Ground-state bootstrap of three planar rotors with ferromagnetic coupling

The angles φⱼ have period 2π, and nⱼ = −i ∂/∂φⱼ has no cut-off. H = n₁² + n₂² + n₃² + V, with
  V = cos φ₁ + cos φ₂ − 4 cos φ₃ − 2 cos(φ₁ − φ₃) − 2 cos(φ₂ − φ₃).
Bound the ground energy E₀ on both sides.

Bounds, including derived ones, are rounded outwards (lower ones down, upper ones up). Gaps and growth factors come from the printed numbers.

The ground state is invariant under (φ₁, φ₂, φ₃) → (−φ₁, −φ₂, −φ₃) and (φ₁, φ₂) → (φ₂, φ₁). For an angle θ, write i[H, θ] = 2κm with [θ, m] = i, and V′ = i[m, V]. The stationarity of m sin tθ is the recursion 2κt⟨m cos tθ m⟩ = ⟨V′ sin tθ⟩ − ½κt³⟨cos tθ⟩. For instance, at t = 1:
  θ = φ₁: κ = 1, m = n₁, V′ = −sin φ₁ + 2 sin(φ₁ − φ₃)
    ⟨m cos θ m⟩ = −0.25 − 0.25⟨cos φ₁⟩ + 0.5⟨cos φ₃⟩ + 0.25⟨cos 2φ₁⟩ − 0.5⟨cos(2φ₁ − φ₃)⟩
  θ = φ₁ − φ₃: κ = 2, m = 0.5n₁ − 0.5n₃, V′ = −0.5 sin φ₁ − 2 sin φ₃ + 2 sin(φ₁ − φ₃) + sin(φ₂ − φ₃)
    ⟨m cos θ m⟩ = (4 + 4⟨cos φ₁⟩ − ⟨cos φ₃⟩ − 4⟨cos(φ₁ − φ₃)⟩ + 2⟨cos(φ₁ − φ₂)⟩ + ⟨cos(2φ₁ − φ₃)⟩ − 4⟨cos(φ₁ − 2φ₃)⟩ − 4⟨cos(2φ₁ − 2φ₃)⟩ − 2⟨cos(φ₁ + φ₂ − 2φ₃)⟩)/16
  θ = φ₃: κ = 1, m = n₃, V′ = 4 sin φ₃ − 2 sin(φ₁ − φ₃) − 2 sin(φ₂ − φ₃)
    ⟨m cos θ m⟩ = 1 + 0.5⟨cos φ₁⟩ + 0.5⟨cos φ₂⟩ − 0.25⟨cos φ₃⟩ − ⟨cos 2φ₃⟩ − 0.5⟨cos(φ₁ − 2φ₃)⟩ − 0.5⟨cos(φ₂ − 2φ₃)⟩

For a real periodic F, H is the local energy ε = (H exp F)/exp F plus a positive form in the operators ∂ⱼ − ∂ⱼF. Take
  F = −0.1 cos φ₁ − 0.1 cos φ₂ + 1.1 cos φ₃ + 0.4 cos(φ₁ − φ₃) + 0.4 cos(φ₂ − φ₃)
  ∂₁F = 0.1 sin φ₁ − 0.4 sin(φ₁ − φ₃)
  ∂₂F = 0.1 sin φ₂ − 0.4 sin(φ₂ − φ₃)
  ∂₃F = −1.1 sin φ₃ + 0.4 sin(φ₁ − φ₃) + 0.4 sin(φ₂ − φ₃)
  ε = −0.935 + 0.46 cos φ₁ + 0.46 cos φ₂ − 2.82 cos φ₃ + 0.005 cos 2φ₁ − 1.2 cos(φ₁ − φ₃) − 0.16 cos(φ₁ − φ₂) + 0.005 cos 2φ₂ − 1.2 cos(φ₂ − φ₃) + 0.605 cos 2φ₃ − 0.04 cos(2φ₁ − φ₃) + 0.44 cos(φ₁ − 2φ₃) − 0.04 cos(2φ₂ − φ₃) + 0.44 cos(φ₂ − 2φ₃) + 0.16 cos(2φ₁ − 2φ₃) + 0.16 cos(φ₁ + φ₂ − 2φ₃) + 0.16 cos(2φ₂ − 2φ₃)
A sum of squares proves ε ≥ −3.93, so E₀ ≥ −3.93.

At level L, an operator O combines products of up to L of V's exponentials, and of up to L − 1 with one nⱼ. Every state has ⟨O†O⟩ ≥ 0, and the ground state is stationary and has ⟨O†[H, O]⟩ ≥ 0 too. The least and greatest ⟨H⟩ that they allow bound E₀, by exactly checked semidefinite duals. The gap is from the lower bound to the best trial energy, relative to the zero-point energy, E₀ − min V ≈ 2.69.

L | operators | lower, from ⟨O†O⟩ alone | lower | upper | gap | seconds
1 | 14 | −3.71 | −3.58 | none | 0.10 | 0.1
2 | 78 | −3.339 | −3.3157 | −2.52 | 0.0020 | 2

Trial states give E₀ ≤ −3.04 (a product state) and E₀ ≤ −3.3103 (all |nⱼ| ≤ 9). With constraints left out at level 2:

restriction | lower | distance from the best trial energy grows by
no exponential multiplies an nⱼ | −3.359 | ×9.0
⟨O†[H, O]⟩ ≥ 0 only at level 1, stationarity kept | −3.335 | ×4.6
no product of two exponentials | −3.351 | ×7.5
no new operator uses φ₁ − φ₃ or φ₂ − φ₃ | −3.350 | ×7.4
no new operator uses φ₃ | −3.338 | ×5.1

The constraints bound other means too. The last two columns are uncertified.

mean of | certified at level 2, with ⟨H⟩ ≤ the trial energy | an optimum of ⟨O†O⟩ ≥ 0 at level 1 | product state
cos(φ₁ − φ₃) | [0.486, 0.539] | 0.54 | 0.45
cos φ₁ | [0.390, 0.449] | 0.31 | 0.52
cos φ₃ | [0.7915, 0.8005] | 0.76 | 0.86
n₁² | [0.141, 0.183] | 0.13 | 0.16
n₁n₂ | [−0.035, −0.016] | −0.042 | 0 within 10⁻⁴
n₃² | [0.753, 0.781] | 0.61 | 0.81

By the table and symmetry, the mean of cos φ₁ and of cos φ₂ is provably positive, so those terms are frustrated. O = −sin φ₁ − sin φ₂ − 0.6 sin φ₃ − 0.1 sin(φ₁ − φ₃) − 0.1 sin(φ₂ − φ₃) has zero mean, ⟨O[H, O]⟩ ≤ 1.395 and ⟨O²⟩ ≥ 1.859, so E₁ − E₀ ≤ 0.751 (diagonalization gives 0.660).